Bounds on the magnetization of the periodic Anderson model on the chain at n = 5/4

Spin-½ electrons move on an infinite one-dimensional lattice. Each site i also has a second orbital, labelled i′. The bonds are j–(j+1). Each site has two bonds.

  H = −Σ_bonds t T_ij + Σ_sites [U₂ d_i′ − v T_ii′],

with T_ij = Σ_σ (c†_iσ c_jσ + h.c.), n_i = n_i↑ + n_i↓ and d_i = n_i↑ n_i↓. Here t = 1, U₂ = 8 and v = 0.5. There are n = 5/4 electrons per site. Let m be twice the total Sᶻ per site, and e(m) the lowest energy per site at that m. How large can m be in a ground state, with and without a field term −b m?

Bounds are rounded outwards (lower ones down, upper ones up), and the lines' intercepts down. Percentages come from the printed numbers, and the percentage of saturation is rounded up.

Lower bounds come from Anderson's argument. In a symmetry-averaged state equivalent terms have equal means, so one cell of H − μ Σ (n_i + n_i′) − 2bSᶻ has the same mean as any cluster operator h with the same total coefficient for each type of term. That mean is at least the lowest level of h over all particle numbers. The coefficients are optimized on the sites 0 1, and then on 0 1 2, there with T_ij and S_i·S_j allowed on further pairs (S_i the spin at i), in 1 s a point. Upper bounds are from matrix-product states of bond dimension up to 56. The gap between the two is given relative to the energy 0.973 that the lowest trial state gains over uncorrelated sites, filled at random so as to minimize just the on-site terms. These have energy −0.559.

At m = 1/4, with sites numbered from 1 as listed, the coefficients on two sites, at μ = −0.078 and b = 0.005, round to
  h = −0.5(T_11′ + T_22′)/2 − T_12 + 8(d_1′ + d_2′)/2 + 0.078(n_1 + n_2)/2 + 0.078(n_1′ + n_2′)/2 − 0.01(Sᶻ_1 + Sᶻ_2)/2 − 0.01(Sᶻ_1′ + Sᶻ_2′)/2.
With 0, 1, 2, … electrons the lowest levels are about 0.00, −1.02, −2.038, −2.039, −1.92, −0.94, 0.20, 4.25, 8.31. The proved minimum gives e ≥ −2.0386 − 0.078 × 1.25 + 0.005 × 0.25 ≥ −2.135.

At m = 1, the coefficients on two sites, at μ = −0.976 and b = 1.094, round to
  h = −0.5(T_11′ + T_22′)/2 − T_12 + 8(d_1′ + d_2′)/2 + 0.976(n_1 + n_2)/2 + 0.976(n_1′ + n_2′)/2 − 2.188(Sᶻ_1 + Sᶻ_2)/2 − 2.188(Sᶻ_1′ + Sᶻ_2′)/2.
The levels are about 0.00, −1.12, −1.236, −1.236, −1.214, −0.21, 1.80, 6.85, 11.90. The proved minimum gives e ≥ −1.2361 − 0.976 × 1.25 + 1.094 ≥ −1.363.

The table's other lower bounds, including all those on 3 sites, come from separate certificates that are not shown. Unless stated otherwise, what follows uses the better lower bound in each row. Full polarization is m = 5/4. Each certificate holds at every m, as a line of slope b below e(m).
m | lower bound, 2 sites | lower bound, 3 sites | upper bound | gap | the better bound's line
0 | −2.135 | −1.625 | −1.532 | 9.6% | −1.625
1/4 | −2.135 | −1.621 | −1.516 | 11% | −1.637 + 0.062m
1/2 | −1.886 | −1.582 | −1.447 | 14% | −1.703 + 0.242m
3/4 | −1.636 | −1.387 | −1.307 | 8.2% | −2.16 + 1.03m
1 | −1.363 | −1.126 | −1.074 | 5.3% | −2.198 + 1.072m
5/4 | −1.089 | −0.847 | −0.806 | 4.2% | –
At full polarization any large enough b will do, so no line is listed.

Without a field, no line may lie above a trial energy at the ground state's m. Here the state with m = 0 reaches −1.532, so m ≤ (−1.532 + 2.160)/1.03 ≤ 0.61. That is 49% of saturation at most. By convexity and spin reversal e(0) is the minimum, so full polarization costs at least −0.847 + 1.532 = 0.685 and at most −0.806 + 1.625 = 0.819 per site. To beat the state with m = 3/4, saturation needs b ≥ (−0.847 + 1.307)/0.5 ≥ 0.920.

In a field, m minimizes e − bm. A line a + sm and a trial value Φ of e − bm then require a + (s − b)m ≤ Φ.
  At b = 0.2 the state with m = 1/4 reaches −1.566, so m ≤ (−1.566 + 2.160)/(1.03 − 0.2) ≤ 0.72.
  At b = 0.4 the state with m = 1/2 reaches −1.647, so m ≥ (−1.647 + 1.625)/(0 − 0.4) ≥ 0.05 and m ≤ (−1.647 + 2.160)/(1.03 − 0.4) ≤ 0.82.
  At b = 0.6 the state with m = 3/4 reaches −1.757, so m ≥ (−1.757 + 1.637)/(0.062 − 0.6) ≥ 0.22 and m ≤ (−1.757 + 2.198)/(1.072 − 0.6) ≤ 0.94.
  At b = 0.9 the state with m = 3/4 reaches −1.982, so m ≥ (−1.982 + 1.703)/(0.242 − 0.9) ≥ 0.42.

Convexity also brackets the field that holds a given m between chords (lower limits under 0.01 are left out):
  m = 1/4: b ≤ (−1.307 + 1.621)/0.5 ≤ 0.63
  m = 1/2: b ≤ (−1.074 + 1.582)/0.5 ≤ 1.02
  m = 3/4: b ≥ (−1.387 + 1.516)/0.5 ≥ 0.25 and b ≤ (−0.806 + 1.387)/0.5 ≤ 1.17
  m = 1: b ≥ (−1.126 + 1.307)/0.25 ≥ 0.72 and b ≤ (−0.806 + 1.126)/0.25 ≤ 1.28